The scattering length of the finite-range potential (1 − r²)²/√r in the s wave, bounded by its Born series

In the continuum in three dimensions, H = −∇² + g v(r) (ħ = 1, mass ½), with v(r) = (1 − r²)²/√r for r < 1 and v = 0 beyond. At zero energy and ℓ = 0 the radial function R approaches 1 − a/r. How tightly do N Born terms confine a at g = 30 and g = −3.9, and what changes with ℓ = 1?

Bounds are rounded outwards (lower ones down, upper ones up), as is the limit on the eigenvalues x, but coefficients in formulas go to the nearest. Percentages, except shares of μ, come from the printed numbers.

Expand R = Σ(−g)ⁿfₙ from the free solution f₀ = 1. Later orders are bounded and solve −fₙ₊₁″ − 2fₙ₊₁′/r = v fₙ with fₙ₊₁′(1) = −fₙ₊₁(1). Then a = m₀g − m₁g² + m₂g³ − …, with mₙ = fₙ₊₁(1).

v f₀ = 1/√r − 2r^(3/2) + r^(7/2)
f₁ = 64/231 − 4r^(3/2)/15 + 8r^(7/2)/63 − 4r^(11/2)/143
m₀ = 64/585 ≈ 0.1094017
v f₁ = 64/(231√r) − 4r/15 − 128r^(3/2)/231 + 208r³/315 + 64r^(7/2)/231 − 24712r⁵/45045 + 1648r⁷/9009 − 4r⁹/143
f₂ = 9262592/156080925 − 256r^(3/2)/3465 + r³/45 + 512r^(7/2)/14553 − 104r⁵/4725 − 256r^(11/2)/33033 + 3089r⁷/315315 − 824r⁹/405405 + r¹¹/4719
m₁ = 37/1755 ≈ 0.02108262
m₂ ≈ 0.004221403, m₃ ≈ 0.0008495807, m₄ ≈ 0.0001711163, m₅ ≈ 0.00003446931, m₆ ≈ 6.943563×10⁻⁶

These are moments of a positive measure μ on the eigenvalues x of the Birman–Schwinger kernel K = √v (−∇²)⁻¹ √v, and a = ∫ g dμ/(1 + gx). Here Tr K = 64/231 ≈ 0.27706 and Tr K² = 84992/2027025 ≈ 0.041929, which exceeds each x², so 0 < x < 1/4.8. For g > −4.8, Jensen's inequality for dμ shows that (64g/585)/(1 + 37g/192) is below a for repulsion and above it for attraction. For x dμ it gives a ≤ 64g/585 − (37g²/1755)/(1 + 0.200231g). For (1 − 4.8x)dμ, whose mean is (m₁ − 4.8m₂)/(m₀ − 4.8m₁) ≈ 0.0999237, it gives a ≥ 0.0157680g/(1 + 0.0999237g) + 0.0936337g/(1 + 5g/24). With m₀m₂ − m₁² ≈ 0.000017352, m₀m₃ − m₁m₂ ≈ 3.9473×10⁻⁶ and m₁m₃ − m₂² ≈ 9.1146×10⁻⁸, the two-point Gauss rule sharpens the first formula to (64g/585 + 0.00380509g²)/(1 + 0.227489g + 0.00525281g²). Decimals are shown rounded, while these formulas, the Born sums and the bounds use unrounded ones. The tables use such rules for N moments, fixing nodes at the ends of the range as needed (Radau, Lobatto), and gaps are relative to a as found by direct integration.

At g = 30 the series diverges, its radius being below m₀/m₁ ≈ 5.189:
N | Born sum | lower | upper | gap
1 | 3.282 | 0.452 | 3.29 | 529%
2 | −15.69 | 0.483 | 0.665 | 34%
3 | 98.29 | 0.505 | 0.575 | 13%
4 | −589.9 | 0.5342 | 0.564 | 5.6%
5 | 3568 | 0.5347 | 0.53718 | 0.46%
6 | −21560 | 0.536552 | 0.53707 | 0.097%
7 | 130300 | 0.536557 | 0.5365922 | 0.0066%
Direct integration (uncertified) gives 0.5365874, so the upper bound has 92% of the slack at N = 4. The hard sphere's a ≤ 1 beats the upper bound up to N = 1.

At g = −3.9 the sector has no bound state, since 3.9 < 4.8:
N | Born sum | lower | upper | gap
1 | −0.4267 | −2.28 | −0.42 | 97%
2 | −0.7473 | −2.14 | −1.71 | 22%
3 | −0.9977 | −2.05 | −1.890 | 8.4%
4 | −1.194 | −1.967 | −1.91393 | 2.8%
5 | −1.349 | −1.9165 | −1.914435 | 0.11%
6 | −1.470 | −1.914542 | −1.91445652 | 0.0045%
Direct integration (uncertified) gives −1.91445677, so the four-term sum misses by 38% and the Gauss rule by 0.028%.

With ℓ = 1, R approaches r − a/r², R/r = Σ(−g)ⁿfₙ, f₀ = 1 and −fₙ₊₁″ − 4fₙ₊₁′/r = v fₙ with fₙ₊₁′(1) = −3fₙ₊₁(1):
v f₀ = 1/√r − 2r^(3/2) + r^(7/2)
f₁ = 64/693 − 4r^(3/2)/27 + 8r^(7/2)/91 − 4r^(11/2)/187
m₀ = 64/5967 ≈ 0.01072566
m₁ = 142/375921, m₂ ≈ 0.00001570480, m₃ ≈ 6.818441×10⁻⁷
Now Tr K = 64/693 ≈ 0.092352 and Tr K² = 48128/20675655 ≈ 0.0023278, so 0 < x < 1/20. For g > −20, 0.00529735g/(1 + 0.0200711g) + 0.00542831g/(1 + g/20) ≤ a ≤ 64g/5967 − (142g²/375921)/(1 + 0.0415758g). At g = 30 that is 0.1643 ≤ a ≤ 0.1705, around the integrated 0.16724, a gap of 3.7% instead of 13%. The Gauss rule (64g/5967 + 0.000197284g²)/(1 + 0.0536119g + 0.000423891g²) gives a ≥ 0.16700. Numerically, the largest x is 1/22.57 instead of 1/4.964, and its share of μ 72% instead of 95%.